Grand potential of free fermions on a two-dimensional net with coordination 5 and 6 at T = 1/2

The infinite net has sites A, B, C and D in each cell (r₁,r₂). The bonds are A–B, A–C, A–C(0,−1), A–D, A–D(0,−1), B–B(0,1), B–C(−1,0), B–D, B–D(0,−1), C–C(0,1), C–D and their translates, where a bare letter means cell 0. Spinless fermions hop with the one-particle matrix h, whose elements are −1 on every bond, with site energies 2 on A, D and 0 on B, C measured from the chemical potential. With Boltzmann's constant 1, bound W = 1/2 − T ln 2 − Ω, where Ω is the grand potential per site.

Bounds are rounded outwards (lower ones down, upper ones up), and the gaps between them come from the printed numbers.

Over h's eigenvalues ε, Ω = ⟨ε⟩/2 − T⟨ln 2cosh(ε/2T)⟩. So W is the mean of g(x) = (1/2) ln cosh(√x) over the spectrum of x = h². As a sum of T ln(1 + x/ν²) over Matsubara frequencies ν, g has derivatives of alternating sign. The largest absolute row sum of h is 7, so x ≤ 49.

Summing the squares in a row of hᵏ gives the diagonal of h²ᵏ.
At A and D, h²: 2² + 5×1² = 9; h⁴: 9² + 6×2² + 5×1² = 110; h⁶: 22² + 2×17² + 2×11² + 10² + 2×5² + 4×3² + 7×2² + 13×1² = 1531; h⁸: 110² + 2×41² + 2×38² + 2×34² + 19² + 2×18² + 2×17² + 12² + 4×8² + 4×6² + 2×5² + 7×4² + 8×3² + 14×2² + 6×1² = 23089.
At B and C, h²: 6×1² = 6; h⁴: 6² + 6×2² + 9×1² = 69; h⁶: 13² + 2×12² + 2×11² + 10² + 2×5² + 2×4² + 4×3² + 15×2² + 6×1² = 983; h⁸: 69² + 4×34² + 2×32² + 2×21² + 3×19² + 2×18² + 2×17² + 12² + 5×8² + 4×7² + 10×6² + 2×5² + 5×4² + 6×3² + 8×2² + 6×1² = 15866.

For k = 0, 1, …, the moments mₖ = ⟨xᵏ⟩ begin 1, 15/2, 179/2, 1257, 38955/2, 646635/2, 5656105, 206449797/2. The means of (49 − x)xᵏ begin 83/2, 278, 6257/2, 84231/2, 631080, 20372905/2.

A Gauss, Radau or Lobatto rule replaces the spectrum by a few weighted nodes with the same moments up to order K, fixing none, one or both ends of x's range as nodes. The others are the roots of a polynomial that is orthogonal under the weight which vanishes at those ends. The rule integrates a Hermite interpolant of g, whose remainder has one sign, so rules with a node at 0 give lower bounds and the others upper bounds.
K = 1: Lobatto gives (83/98) g(0) + (15/98) g(49), so W ≥ 0.482.
   Gauss gives g(15/2), so W ≤ 1.025.
K = 2: Radau gives (133/358) g(0) + (225/358) g(179/15), so W ≥ 0.868.
   Radau gives 0.98106 g(556/83) + (133/7022) g(49) ≈ 0.93234 + 0.05973, so W ≤ 0.993.
K = 3: Lobatto gives 0.3428 g(0) + 0.6544521 g(6257/556) + 0.00275632 g(49) ≈ 0 + 0.8713080 + 0.0086919, so W ≥ 0.879.
   Gauss, from the roots of 133x² − 2343x + 5669, gives 0.610630 g(2.89544) + 0.3893702 g(14.72110) ≈ 0.317887 + 0.612115, so W ≤ 0.931.
K = 4: Radau, from the roots of 5669x² − 134319x + 652749, gives 0.2340 g(0) + 0.53986 g(6.8265) + 0.22616 g(16.867) ≈ 0 + 0.5196 + 0.3861, so W ≥ 0.905.
   Radau, from the roots of 210195x² − 3512281x + 7682387, gives 0.5755 g(2.588) + 0.4241 g(14.12) + 0.0004489 g(49) ≈ 0.2748 + 0.6499 + 0.0014, so W ≤ 0.927.
K = 5: Lobatto, from the roots of x² − 22.74392x + 104.4563, gives 0.22285 g(0) + 0.52294 g(6.3855) + 0.25414 g(16.358) + 7.1032×10⁻⁵ g(49) ≈ 0 + 0.4811 + 0.4259 + 0.0002, so W ≥ 0.9072.
   Gauss, from the roots of 76366x³ − 2245689x² + 16479219x − 18597039, gives 0.40192 g(1.3736) + 0.46289 g(9.6370) + 0.13519 g(18.396) ≈ 0.11464 + 0.55853 + 0.24308, so W ≤ 0.9163.

Gaps are relative to the last row's midpoint, W ≈ 0.913, and some odd K are skipped.
K | W ≥ | W ≤ | gap/W
6 | 0.9111 | 0.9155 | 0.48%
7 | 0.9114 | 0.9135 | 0.23%
8 | 0.91236 | 0.91329 | 0.10%
10 | 0.91262 | 0.91284 | 0.024%
12 | 0.912680 | 0.912731 | 0.0056%
14 | 0.912695 | 0.912708 | 0.0014%
16 | 0.9126991 | 0.9127021 | 0.00033%
18 | 0.91269998 | 0.91270073 | 8.2×10⁻⁵%
These rules and 20 exact moments took 0.2 s. The high-temperature series begins 15/8 − 179/48 + 419/30 − 6307/96 ≈ −53.59, with growing terms. At K = 8, knowing only x ≤ 98 gives W ≤ 0.91336, and having no ceiling W ≤ 0.91343, which multiply the gap by 1.1 and 1.2.

The derivatives of ½√x tanh(√x/2T) and of √x alternate too. At K = 18, the first gives the energy −0.6857856 ≤ ⟨H − μN⟩ ≤ −0.6857769 per site, hence for the entropy s = (⟨H − μN⟩ − Ω)/T, 0.146975 ≤ s ≤ 0.146995. The second gives −0.7249 ≤ Ω ≤ −0.7176 at T = 0.